A one-dimensional cluster ABCD with contact forces

The real line holds one particle A of mass 1, one particle B of mass 1, one particle C of mass 1 and one particle D of mass 9. H = Σpᵢ²/2mᵢ + Σgᵢⱼδ(xᵢ − xⱼ) over six pairs (ħ = 1), where g(AB) = 1, g(AC) = −2, g(AD) = −4, g(BC) = −2, g(BD) = −1 and g(CD) = 1. Is ABCD stable, and where is the bottom E of its spectrum?

Decimal bounds, including those on the margin of stability, are rounded outwards (lower ones down, upper ones up). Percentages come from the printed bounds.

A pair of reduced mass μ has the cusp exp(−κ|x|), with κ = −μg: κ(AB) = −1 × 1/2 = −1/2, κ(AC) = 2 × 1/2 = 1, κ(AD) = 4 × 9/10 = 18/5, κ(BC) = 2 × 1/2 = 1, κ(BD) = 1 × 9/10 = 9/10 and κ(CD) = −1 × 9/10 = −9/10. So AC is bound at −½ × 1 × 2 = −1, AD is bound at −½ × 18/5 × 4 = −36/5, BC is bound at −½ × 1 × 2 = −1 and BD is bound at −½ × 9/10 × 1 = −9/20.

Hall–Post: the internal kinetic energy is the sum of the pairs' relative ones with weights (mᵢ + mⱼ)/12, and each weight divides that pair's energy. Dropping the AB and CD repulsion leaves E ≥ −1/(1/6) − (36/5)/(5/6) − 1/(1/6) − (9/20)/(5/6) = −1059/50 = −21.1800.

Barta: E is at least the least Hψ/ψ of any positive ψ. The product ψ of the six cusps cancels every δ, and decays in each gap at the rate a = Σκ of the pairs spanning it. With vᵢ = −∂ᵢ ln ψ/mᵢ, the twelve orderings up to reflection have
ordering | a | v | Hψ/ψ = −Σ½mv² | probability, rounded to sum to 1
ABCD | 41/10, 13/2, 18/5 | −41/10, −12/5, 29/10, 2/5 | −1621/100 | 0.0047
ABDC | 41/10, 13/2, 11/10 | −41/10, −12/5, 3/5, 11/10 | −1351/100 | 0.0153
ACBD | 41/10, 16/5, 18/5 | −41/10, 9/10, −2/5, 2/5 | −961/100 | 0.0095
ACDB | 41/10, 16/5, 7/5 | −41/10, 9/10, 1/5, 7/5 | −997/100 | 0.0245
ADBC | 41/10, 1/2, 11/10 | −41/10, 2/5, −3/5, 11/10 | −991/100 | 0.1992
ADCB | 41/10, 1/2, 7/5 | −41/10, 2/5, −9/10, 7/5 | −1051/100 | 0.1565
BACD | 7/5, 13/2, 18/5 | −7/5, −51/10, 29/10, 2/5 | −1891/100 | 0.0137
BADC | 7/5, 13/2, 11/10 | −7/5, −51/10, 3/5, 11/10 | −1621/100 | 0.0449
BCAD | 7/5, 1/2, 18/5 | −7/5, 9/10, −31/10, 2/5 | −691/100 | 0.1783
BDAC | 7/5, 16/5, 11/10 | −7/5, −1/5, 21/10, 11/10 | −397/100 | 0.0911
CABD | 11/10, 16/5, 18/5 | −11/10, −21/10, −2/5, 2/5 | −361/100 | 0.0354
CBAD | 11/10, 1/2, 18/5 | −11/10, 3/5, −31/10, 2/5 | −631/100 | 0.2269
The least value, in BACD, proves E ≥ −1891/100 = −18.9100. The probabilities go as 1/Πa, and averaging with their unrounded values gives E ≤ −8.3770.

The v need not be a gradient. Squaring ∂ᵢ + mᵢvᵢ proves E ≥ −max Σ½mv² whenever the separation speeds of two neighbours, before and after their exchange, add up to at least −2g: −2 for AB, 4 for AC, 8 for AD, 4 for BC, 2 for BD and −2 for CD. The optimum rounds to this, with v reversed and negated in mirror images.
ordering | v | Σ½mv²
ABCD | −2.82, −1.85, 2.59, 0.23 | 9.27955
ABDC | −3.22, −2.26, 0.51, 0.87 | 9.2869
ACBD | −4.04, 0.05, −0.39, 0.48 | 9.2749
ACDB | −3.89, 1.26, 0.15, 1.28 | 9.2803
ADBC | −3.84, 0.29, −0.48, 1.69 | 9.2945
ADCB | −3.94, 0.35, −0.54, 1.29 | 9.2909
BACD | −0.38, −3.35, 2.66, 0.12 | 9.28605
BADC | −0.93, −3.89, 0.43, 0.97 | 9.301
BCAD | −2.05, −1.02, −3.03, 0.68 | 9.2927
BDAC | −1.39, −0.44, 3.24, 2.09 | 9.2701
CABD | −2.66, −2.75, −0.4, 0.65 | 9.3003
CBAD | −2, 0.97, −3.38, 0.49 | 9.2631
In ADCB, for instance, AD has 4.29 + 3.71 = 8 with DACB, DC has −0.89 − 1.11 = −2 with ACDB and CB has 1.83 + 2.17 = 4 with ADBC. Hence E ≥ −9.301.

For an upper bound, let the rate in a gap depend freely on the two groups that it separates: a = 3.9 for A–BCD, 1.4 for B–ACD, 1.6 for C–ABD, 4.4 for D–ABC, 5.8 for AB–CD, 4.2 for AC–BD and 1.2 for AD–BC.
ordering | probability | v | Σ½mv² | contacts Σga
ABCD | 0.0114 | −3.9, −1.9, 1.4, 22/45 | 11.47 | 3.9 − 11.6 + 4.4 = −3.3
ABDC | 0.0314 | −3.9, −1.9, 7/15, 1.6 | 11.67 | 3.9 − 5.8 + 1.6 = −0.3
ACBD | 0.0158 | −3.9, −0.3, −0.2, 22/45 | 8.746 | −7.8 − 8.4 − 4.4 = −20.6
ACDB | 0.0496 | −3.9, −0.3, 14/45, 1.4 | 9.066 | −7.8 + 4.2 − 1.4 = −5
ADBC | 0.1517 | −3.9, 0.3, −0.4, 1.6 | 9.370 | −15.6 − 1.2 − 3.2 = −20
ADCB | 0.1734 | −3.9, 0.3, −0.2, 1.4 | 9.010 | −15.6 + 1.2 − 2.8 = −17.2
BACD | 0.0318 | −1.4, −4.4, 1.4, 22/45 | 12.72 | 1.4 − 11.6 + 4.4 = −5.8
BADC | 0.0875 | −1.4, −4.4, 7/15, 1.6 | 12.92 | 1.4 − 23.2 + 1.6 = −20.2
BCAD | 0.1537 | −1.4, 0.2, −3.2, 22/45 | 7.196 | −2.8 − 2.4 − 17.6 = −22.8
BDAC | 0.1208 | −1.4, −14/45, 2.6, 1.6 | 6.076 | −1.4 − 16.8 − 3.2 = −21.4
CABD | 0.0384 | −1.6, −2.6, −0.2, 22/45 | 5.756 | −3.2 + 4.2 − 4.4 = −3.4
CBAD | 0.1345 | −1.6, 0.4, −3.2, 22/45 | 7.556 | −3.2 + 1.2 − 17.6 = −19.6
The unrounded entries give E ≤ −8.7645, and sums of 3, 8 and 24 such functions give −8.8141, −8.8702 and −8.8954 (0.73 s).

Against E ≤ −8.8954, relative gaps are 138% for Hall–Post, 113% for Barta and 4.4% for the unrounded v, whose bound is −9.2860 (20 ms). Dropping the AB repulsion lowers that to −10.075. Dropping the CD repulsion lowers that to −10.176. Uncertified, the optimum's multipliers (and the trial state) give probability 0.184 (0.167) to ADCB, 0.140 (0.149) to ADBC and 0.118 (0.147) to BCAD, the trial state's three likeliest orderings, while ⟨δ⟩ is 0.53 (0.65) for AB, 1.26 (0.98) for AC, 3.55 (3.58) for AD, 1.08 (1.05) for BC, 0.74 (0.84) for BD and 0.54 (0.77) for CD.

The same bound on the fragments gives thresholds of −41/5 for AD + BC, at least −8.0725 for B + ACD, at least −7.2211 for C + ABD, at least −1.8019 for D + ABC, at least −1.4509 for A + BCD, −29/20 for AC + BD and 0 for AB + CD. So ABCD is stable, by at least 0.6954 and at most 1.0860, against AD + BC.